A ring of 26 squares around 1/6 of a flux quantum

· · A · · · ·
· B C · · D ·
E F G H I J ·
K L M N O P Q
R ○ ○ ○ S · ·
T U V W X · ·
· · · Y Z · ·

A flux f = 1/6 threads the hole ○, and the lettered unit squares are field-free, with Neumann walls. Bound the lowest eigenvalue λ₁ of the continuum magnetic Laplacian.

Bounds, including those on the difference between two levels, are rounded outwards (lower ones down, upper ones up). Gaps and that difference come from the printed bounds.

For an upper bound, let ψ have constant modulus, and let its phase change only across the strips from the hole to the outside: R, S, U and V of length 1; HN and WY of length 2; BFL of length 3; ACGM of length 4. They add like resistors, to Σ1/length = 67/12, so λ₁ ≤ (π/3)²/(26×67/12) ≤ 0.00756.

From below, split ψ into its means on the squares and a remainder, which costs at least π². That gives 1/λ₁ ≤ 1/a + 1/π², where a is the lowest level of the squares' graph Laplacian, with the phase π/3 on TU. Less 0.00412, that matrix has these Gaussian pivots:

square | neighbours | diagonal | pivot
A | C | 0.99588 | 0.996
B | C F | 1.99588 | 1.996
C | A B G | 2.99588 | 1.491
D | J | 0.99588 | 0.996
E | F K | 1.99588 | 1.996
F | B E G L | 3.99588 | 2.825
G | C F H M | 3.99588 | 2.693
H | G I N | 2.99588 | 2.625
I | H J O | 2.99588 | 2.615
J | D I P | 2.99588 | 1.609
K | E L R | 2.99588 | 2.382
L | F K M | 2.99588 | 1.914
M | G L N | 2.99588 | 1.732
N | H M O | 2.99588 | 1.661
O | I N P S | 3.99588 | 2.577
P | J O Q | 2.99588 | 1.672
Q | P | 0.99588 | 0.398
R | K T | 1.99588 | 1.213
S | O X | 1.99588 | 1.154
T | R U | 1.99588 | 1.135
U | T V | 1.99588 | 1.114
V | U W | 1.99588 | 1.099
W | V X Y | 2.99588 | 2.086
X | S W Z | 2.99588 | 1.511
Y | W Z | 1.99588 | 1.342
Z | X Y | 1.99588 | 0.00023

All 26 are positive, so a > 0.00412 and λ₁ ≥ 0.00411. On Crouzeix–Raviart triangles of diameter h:

h | edges | Liu's bound | linear Ritz | gap/Ritz | time
1 | 175 | 0.00446 | 0.00544 | 18% | 20 ms
1/2 | 662 | 0.00471 | 0.00511 | 7.8% | 30 ms
1/4 | 2572 | 0.00482 | 0.00499 | 3.4% | 60 ms
1/8 | 10136 | 0.004870 | 0.004933 | 1.3% | 0.2 s

Given Liu's bound on a higher level, Lehmann–Goerisch with quartic elements encloses two.

f | graph bound | given | λ₁ | λ₂ | strips' bound
1/16 | 0.000589 | λ₃ ≥ 0.195 | 0.0007004 to 0.0007006 | 0.1541 to 0.1543 | 3π²/27872 ≤ 0.00107
1/8 | 0.00233 | λ₃ ≥ 0.207 | 0.002780 to 0.002781 | 0.1415 to 0.1416 | 3π²/6968 ≤ 0.00425
1/6 | 0.00411 | λ₃ ≥ 0.214 | 0.004901 to 0.004902 | 0.1321 to 0.1323 | 2π²/2613 ≤ 0.00756
1/4 | 0.00901 | λ₃ ≥ 0.229 | 0.01072 to 0.01073 | 0.1135 to 0.1136 | 3π²/1742 ≤ 0.0170
3/8 | 0.0182 | λ₃ ≥ 0.245 | 0.02190 to 0.02191 | 0.08917 to 0.08919 | 27π²/6968 ≤ 0.0383
7/16 | 0.0223 | λ₃ ≥ 0.249 | 0.02679 to 0.02680 | 0.08088 to 0.08089 | 147π²/27872 ≤ 0.0521
1/2 | 0.0240 | λ₃ ≥ 0.251 | 0.02885 to 0.02886 | 0.07768 to 0.07769 | 6π²/871 ≤ 0.0680

At f = 1/2 they avoid crossing by 0.0488 to 0.0489, and the lower quartic state has these probabilities, in percent and uncertified:

  ·   · 5.8   ·   ·   ·   ·
  · 5.3 5.5   ·   · 6.1   ·
4.3 4.8 5.2 5.4 5.6 5.8   ·
3.4 4.3 5.0 5.1 5.0 5.5 5.9
1.7   ○   ○   ○ 3.4   ·   ·
0.6 0.1 0.2 1.1 2.0   ·   ·
  ·   ·   · 1.3 1.6   ·   ·